Free energy of the Blume–Capel model on the square lattice

The infinite square lattice has a site at each integer (x,y). Bonds join sites that differ by (1,0) or (0,1). Each site has a spin σ = +1, 0 or −1. The Boltzmann weight has a factor (3/2)^(σᵢσⱼ) for each bond and 3^(σᵢ²) for each site. Bound κ = lim Z^(1/N), where Z sums these weights on a rectangle of N sites with free boundaries. The free energy per site is −kT ln κ.

Bounds are rounded outwards (lower ones down, upper ones up), and the gaps between them come from the printed numbers.

Let λₙ and μₙ be the growth factors of Z per row on an open strip and on a cylinder, with rows of n sites. Building Z column by column instead uses a matrix S that is symmetric, because the weights are mirror symmetric. It is also positive semidefinite, by Schur's product theorem, since the matrix of weights along a bond of a row is. Rayleigh's principle for S, with half of a strip as trial vector, gives κ^(n−m) ≥ λₙ/λₘ for any m < n, and tr Sⁿ gives κⁿ ≤ μₙ (Calkin–Wilf).

Each growth factor is the top eigenvalue of a transfer matrix T. Rows equivalent under spatial symmetry or exchanging + with − form one class. Entry (i, j) sums the weights of all rows of class j that can follow one of class i.

Strip of 1, on +, 0: 2T = [13 2; 12 2], so λ₁ = (15 + √217)/4 ≈ 7.4327.
Strip of 2, on ++, +0, +−, 00: 24T = [873 312 288 24; 702 300 312 24; 648 312 388 24; 648 288 288 24] maps (52, 46, 47, 43) to (74316, 66000, 67316, 61512), so 74316/52 ≤ 24λ₂ ≤ 66000/46. Numerically, λ₂ ≈ 59.623.
Cylinder of 2, joined both ways round, on ++, +0, +−, 00: 144T = [7857 1872 1152 144; 6318 1800 1248 144; 5832 1872 1552 144; 5832 1728 1152 144] maps (50, 43, 42, 40) to (527490, 451476, 443040, 420048), so 451476/43 ≤ 144μ₂ ≤ 527490/50. Numerically, μ₂ ≈ 73.202.
Cylinder of 3, on +++, ++0, ++−, +00, +0−, 000: 192T = [64233 20952 22464 3744 6912 192; 47142 18216 23136 3648 7296 192; 37908 17352 27664 3744 8512 192; 37908 16416 22464 3552 7296 192; 34992 16416 25536 3648 8096 192; 34992 15552 20736 3456 6912 192] maps (39, 32, 30, 28, 28, 26) to (4152831, 3426954, 3211756, 2986380, 2989904, 2779728), so 4152831/39 ≤ 192μ₃ ≤ 3426954/32. Numerically, μ₃ ≈ 555.83.

Each eigenvalue lies between a Rayleigh quotient and the largest ratio (Tv)ᵢ/vᵢ of a positive vector (Collatz–Wielandt), and what follows uses those enclosures unrounded, or the exact values. The table takes the best m, and gives the least gap so far in ln κ over the estimated entropy, Δ ≈ 0.76 per site.
n | m | κ ≥ | κ ≤ | gap/Δ | time
2 | 1 | 8.0216 | 8.5559 | 8.5% | <0.01 s
3 | 2 | 8.0484 | 8.2221 | 2.8% | <0.01 s
4 | 3 | 8.0533 | 8.1260 | 1.2% | <0.01 s
5 | 4 | 8.0546 | 8.0894 | 0.57% | <0.01 s
6 | 5 | 8.0550 | 8.0730 | 0.29% | 0.01 s
7 | 6 | 8.0551 | 8.0650 | 0.16% | 0.04 s
8 | 7 | 8.0552 | 8.0608 | 0.091% | 0.1 s
9 | 8 | 8.0552 | 8.0585 | 0.054% | 0.3 s
10 | 9 | 8.0552 | 8.0572 | 0.033% | 1 s
11 | 10 | 8.0552 | 8.0564 | 0.020% | 4 s
12 | 11 | 8.05523 | 8.05594 | 0.012% | 13 s

Altogether 2.086321 ≤ ln κ ≤ 2.086410. With all weights raised to the powers 1 ∓ 0.02, μ₁₂ gives κ ≤ 7.84780 and κ ≤ 8.27277. As ln κ is convex in that power, chords to κ ≥ 8.05523 bound its slope, the mean log weight per site: 1.304 ≤ ⟨ln w⟩ ≤ 1.333. So the entropy has 0.753 ≤ ln κ − ⟨ln w⟩ ≤ 0.783.